A particle in a heptomino

· A · B ·
C D E F G

A to G are unit squares. Bound the lowest eigenvalue λ of the continuum −∇² in the lettered region, with ψ = 0 on its walls. Is the five-point finite-difference eigenvalue a bound here?

Bounds are rounded outwards (lower ones down, upper ones up). Gaps and percentages come from the printed bounds.

Enlarging the region lowers λ, so the enclosing 5×2 box gives λ ≥ π²(1/25 + 1/4) ≥ 2.862. Rounding it into a disc of the same area 7 also lowers it (Faber–Krahn), so λ ≥ 2.4048²π/7 ≥ 2.595. Along a wall-to-wall chord of length ℓ, the kinetic energy is at least π²/ℓ² per unit probability. Summed over the axis-parallel chords through a point, 1/ℓ² is 1/25 + 1/4 = 29/100 in D and F; 1/25 + 1 = 26/25 in C, E and G; 1/4 + 1 = 5/4 in A and B. So λ ≥ 29π²/100 ≥ 2.862.

The inscribed 5×1 rectangle CDEFG gives λ ≤ 26π²/25 ≤ 10.27. A better trial state mixes the normalized ground states of three rectangles, each extended by zero: u₁ on CDEFG (5×1, level 10.27), u₂ on AD (1×2, level 12.34) and u₃ on BF (1×2, level 12.34). Where they overlap, (∫uᵢuⱼ, ∫∇uᵢ·∇uⱼ) is (0.273, 0.785) for u₁u₂ and u₁u₃. These are rounded to the safe side, and ψ = 2u₁ + u₂ + u₃ has ∫ψ² ≥ 8.184 and ∫|∇ψ|² ≤ 72.04, so λ ≤ 8.803.

Hersch's method gives each shared edge its own number p, and adds p∫ψ² over that edge to the energy on one side and −p∫ψ² on the other, which changes nothing in total. Each square then separates into intervals with these Robin coefficients at their ends (∞ at walls), and λ is at least the lowest square's level. The table gives each interval's two coefficients and its ground state, with rounded constants and coordinates measured within the square, and adds up the exact levels, each rounded down.

square | x ends: ground state | y ends: ground state | level ≥
A | (∞, ∞): sin(πx) | (−1.7, ∞): sinh(1.55(1−y)) | 9.86 − 2.42 = 7.44
B | (∞, ∞): sin(πx) | (−1.7, ∞): sinh(1.55(1−y)) | 9.86 − 2.42 = 7.44
C | (∞, −1.7): sinh(1.55x) | (∞, ∞): sin(πy) | −2.42 + 9.86 = 7.44
D | (1.7, 1.1): cos(1.49x − 0.85) | (∞, 1.7): sin(2.22y) | 2.21 + 4.94 = 7.15
E | (−1.1, −1.1): cosh(1.63x − 0.82) | (∞, ∞): sin(πy) | −2.67 + 9.86 = 7.19
F | (1.1, 1.7): cos(1.49x − 0.64) | (∞, 1.7): sin(2.22y) | 2.21 + 4.94 = 7.15
G | (−1.7, ∞): sinh(1.55(1−x)) | (∞, ∞): sin(πy) | −2.42 + 9.86 = 7.44

Hence λ ≥ 7.15, set by D and F. Subdividing tightens this. Each row below uses the optimal p on its grid for the lower bound, and Rayleigh–Ritz with piecewise biquadratic functions for the upper one. Graded parts grow as 1:3:5:… from both ends.

parts per side | numbers p | functions | lower | upper | gap/upper | time
1 | 6 | 13 | 7.23 | 8.13 | 11% | 8 ms
2 equal | 40 | 81 | 7.34 | 8.00 | 8.3% | 10 ms
4 equal | 192 | 385 | 7.59 | 7.92 | 4.2% | 30 ms
8 equal | 832 | 1665 | 7.74 | 7.90 | 2.0% | 90 ms
8 graded | 832 | 1665 | 7.813 | 7.880 | 0.85% | 90 ms
16 graded | 3456 | 6913 | 7.857 | 7.878 | 0.27% | 0.4 s

The certificate's 7.15 closes 85% of the gap between the chords' 2.862 and the upper bound 7.878.

On a box, the five-point Laplacian always underestimates λ. On this region it gives, in floating point:

spacing | inner points | eigenvalue | verdict
1/2 | 13 | 7.596 | too low
1/3 | 40 | 7.943 | too high
1/4 | 81 | 7.998 | too high
1/6 | 205 | 7.993 | too high
1/8 | 385 | 7.972 | too high
1/12 | 913 | 7.943 | too high
1/16 | 1665 | 7.925 | too high
1/24 | 3841 | 7.908 | too high

It errs on both sides, so it is no bound of either kind.